Free energy of a spin-1 Heisenberg cluster of six sites

Quantum spins a, b, c, d, e, f of size 1 have H = ΣJ S·S′ = a·b + a·d + a·e + a·f − 2 (b·c + b·f + c·d + c·f + d·e). With ħ and Boltzmann's constant 1, bound F = −T ln Z at T = 4.

Bounds are rounded outwards (lower ones down, upper ones up), and the gaps between them come from the printed numbers.

There are 3⁶ = 729 states. With X = S(S + 1) = 2, the means mₙ of Hⁿ over them are m₁ = 0, m₂ = ΣJ²XX′/3 = (4×2² + 5×4×2²)/3 = 32 and, with three triangles, abf, ade and bcf, m₃ = (2/3)ΣΠ(JX) − ΣJ³XX′/6 = (2/3)(−2×16 − 64) − (−144)/6 = −40. Exact integer traces give the next ones as 24320/9, −91640/9, 9163520/27, −61653928/27.

Adding angular momenta, a·(b + d + e + f) ≥ −5, −2 c·(b + f) ≥ −4, −2 b·f ≥ −2 and −2 d·(c + e) ≥ −4, so H ≥ −15. Likewise a·(b + d + e + f) ≤ 4, −2 (b·c + b·f + c·f) ≤ 6 and −2 d·(c + e) ≤ 6, so H ≤ 16.

Z/729 is the mean over the spectrum of φ(x) = exp(−(1/4)x), whose derivatives alternate in sign. A Gauss, Radau or Lobatto rule replaces the spectrum by a few weighted nodes with the same first K moments. It fixes none, one or both of those two ends as nodes, and the others are the roots of an orthogonal polynomial. By Hermite's remainder it overestimates Z if it has a node at −15, and otherwise underestimates it.
K = 2: Radau gives (32/257) φ(−15) + (225/257) φ(32/15) ≈ 5.294 + 0.514, so F ≥ −33.404.
   Radau gives (8/9) φ(−2) + (1/9) φ(16) ≈ 1.46553 + 0.00204, so F ≤ −27.901.
K = 3: Lobatto gives 0.078907 φ(−15) + 0.86585 φ(9/26) + 0.055243 φ(16) ≈ 3.355 + 0.794 + 0.001, so F ≥ −32.060.
   Gauss, from the roots of 4x² + 5x − 128, gives 0.4451 φ((−5 − √2073)/8) + 0.5549 φ((−5 + √2073)/8) ≈ 2.159 + 0.156, so F ≤ −29.724.
K = 4: Radau, from the roots of 369x² − 1155x − 8360, gives 0.037482 φ(−15) + 0.57548 φ(−3.4455) + 0.3870 φ(6.576) ≈ 1.5938 + 1.3618 + 0.0748, so F ≥ −30.802.
   Radau, from the roots of 1098x² + 5036x − 27809, gives 0.31799 φ(−7.8237) + 0.6601 φ(3.237) + 0.02195 φ(16) ≈ 2.248 + 0.294 + 0.0004, so F ≤ −30.099.
K = 5: Lobatto, from the roots of 1293309x² − 414675x − 30558730, gives 0.02882 φ(−15) + 0.46922 φ(−4.7032) + 0.4913 φ(5.024) + 0.01069 φ(16) ≈ 1.225 + 1.521 + 0.140 + 0.0002, so F ≥ −30.607.
   Gauss, from the roots of x³ + 3.3929x² − 80.203x − 68.574, gives 0.14439 φ(−10.444) + 0.6008 φ(−0.8329) + 0.2548 φ(7.884) ≈ 1.9655 + 0.7399 + 0.0355, so F ≤ −30.399.
K = 6: Radau, from the roots of x³ − 3.1898x² − 59.599x + 80.564, gives 0.019726 φ(−15) + 0.27265 φ(−6.9883) + 0.53846 φ(1.2983) + 0.1692 φ(8.880) ≈ 0.8388 + 1.5644 + 0.3892 + 0.0184, so F ≥ −30.501.
   Radau, from the roots of x³ + 7.162x² − 62.92x − 164.0, gives 0.10161 φ(−11.415) + 0.5413 φ(−2.220) + 0.3518 φ(6.473) + 0.005285 φ(16) ≈ 1.763 + 0.943 + 0.070 + 0.0001, so F ≤ −30.450.

Twenty traces took 0.4 s. Gaps are relative to −T ln 729 − F, which is 4.12 at the last row's midpoint, and K = 11 is skipped.
K | F ≥ | F ≤ | gap
6 | −30.501 | −30.450 | 1.2%
7 | −30.489 | −30.478 | 0.27%
8 | −30.4836 | −30.4815 | 0.051%
9 | −30.48308 | −30.48275 | 0.0080%
10 | −30.482910 | −30.482858 | 0.0013%
12 | −30.48289461 | −30.48289374 | 2.1×10⁻⁵%
For the lower bound at K = 6, the bond-by-bond floor −18 gives −30.528, and the floor −14.88 from a certified diagonalization gives −30.500.

The susceptibility has χT = tr M²e^(−H/T)/Z, with M = ΣSᶻ. The same rules bound that trace, on the spectrum weighted by M², and it is divided by the opposite bound on Z. The mean of M² over all states is ΣX/3 = 4, that of M²H is (2/9)ΣJXX′ = −16/3, and higher powers of H give 3680/27, −5360/9, 337712/27, −23084336/243. With K = 12:
T | F ≥ | F ≤ | χT ≥ | χT ≤
16 | −106.489 | −106.488 | 4.345 | 4.346
8 | −54.803 | −54.802 | 4.700 | 4.701
4 | −30.483 | −30.482 | 5.331 | 5.332
2 | −20.563 | −20.562 | 6.031 | 6.034
1 | −17.23 | −17.19 | 6.29 | 6.61